Ground state of a quantum graph with one independent loop and six Dirichlet ends

The wires are AB, BC, CD, CE, CF, DG, FG, FH, HI, BO, DO, EO, EO, GO, HO of length 1. On each, the Hamiltonian is −d²/dx². At an end marked O, ψ = 0. At the vertices A to I, ψ is continuous and its outgoing slopes add up to zero. Bound the lowest level λ₁.

Bounds are rounded outwards (lower ones down, upper ones up), and the tabulated energies are rounded up. Gaps come from the printed bounds.

The total length is 15, and cutting AB or HI would isolate a part from O, so rearrangement onto an interval with one free end gives λ₁ ≥ π²/900 ≥ 0.0109.

The torsion function w solves −w″ = 1. Its vertex values, named after the vertices, obey Σ(own − neighbour's)/ℓ = Σℓ/2, summed over a vertex's wires, of lengths ℓ:

2A − 2B = 1
−2A + 6B − 2C = 3
−B + 4C − D − E − F = 2
−2C + 6D − 2G = 3
−2C + 6E = 3
−2C + 6F − 2G − 2H = 3
−2D − 2F + 6G = 3
−2F + 6H − 2I = 3
−2H + 2I = 1

So (A, B, C, D, E, F, G, H, I) = (183, 151, 174, 137, 90, 190, 141, 159, 191)/64.

wire | ℓ | w, with x from the first end | maximum | ∫w | ∫w²
AB | 1 | 183/64 − x²/2 | 2.859 at A | 2.693 | 7.2729
BC | 1 | 151/64 + 55x/64 − x²/2 | 2.729 at x = 55/64 | 2.622 | 6.8891
CD | 1 | 87/32 − 5x/64 − x²/2 | 87/32 at C | 2.513 | 6.3445
CE | 1 | 87/32 − 13x/16 − x²/2 | 87/32 at C | 103/48 | 4.7495
CF | 1 | 87/32 + 3x/4 − x²/2 | 3 at x = 3/4 | 2.927 | 8.5744
DG | 1 | 137/64 + 9x/16 − x²/2 | 2.299 at x = 9/16 | 2.255 | 5.0877
FG | 1 | 95/32 − 17x/64 − x²/2 | 95/32 at F | 2.669 | 7.1752
FH | 1 | 95/32 + x/64 − x²/2 | 2.969 at x = 1/64 | 2.810 | 7.9165
HI | 1 | 159/64 + x − x²/2 | 2.984 at I | 2.818 | 7.9617
BO | 1 | 151/64 − 119x/64 − x²/2 | 2.359 at B | 1.263 | 2.0605
DO | 1 | 137/64 − 105x/64 − x²/2 | 2.141 at D | 1.154 | 1.7141
EO | 1 | 45/32 − 29x/32 − x²/2 | 45/32 at E | 0.786 | 0.7847
EO | 1 | 45/32 − 29x/32 − x²/2 | 45/32 at E | 0.786 | 0.7847
GO | 1 | 141/64 − 109x/64 − x²/2 | 2.203 at G | 1.185 | 1.8098
HO | 1 | 159/64 − 127x/64 − x²/2 | 2.484 at H | 1.326 | 2.2727

For a positive function, the least value of −w″/w is a lower bound (Barta), so λ₁ ≥ 1/max w ≥ 0.3333. As a trial state, w gives λ₁ ≤ ∫w/∫w² ≈ 29.953/71.398, at most 0.4196.

Grounding one more vertex (ψ = 0 there) gives a lowest level of at most λ₂. The new torsion function peaks at 2.878 for A, 2.753 for B, 77/34 for C, 2.609 for D, 122/43 for E, 2.261 for F, 2.527 for G, 2.629 for H and 2.750 for I. With F grounded it has A = 303/134, B = 118/67, C = 102/67, D = 177/134, E = 135/134, G = 63/67, H = 1, I = 3/2 and peaks at A, so Barta gives λ₂ ≥ 0.442.

The energy of w is 29.953/71.398 ≈ 0.4195, and its variance is 15/71.398 − 0.4195² ≈ 0.0341. Temple's bound is 0.4195 − 0.0341/(0.442 − 0.4195), which leaves nothing. Each further step solves −v″ = w and replaces w by v. The table gives its energy and variance, and Temple's bound both with λ₂ ≥ 0.442 and with λ₂ ≥ 0.759, which an exact count of levels proves.

step | upper | variance | lower, with 0.442 | with 0.759 | smaller gap/upper | time so far
1 | 0.4196 | 0.0341 | no bound | 0.3191 | 24% | <1 ms
2 | 0.41273 | 0.000407 | 0.3988 | 0.4115 | 0.30% | 2 ms
3 | 0.412363 | 4.0×10⁻⁵ | 0.41101 | 0.41224 | 0.030% | 4 ms
4 | 0.4123006 | 8.1×10⁻⁶ | 0.412027 | 0.412277 | 0.0057% | 7 ms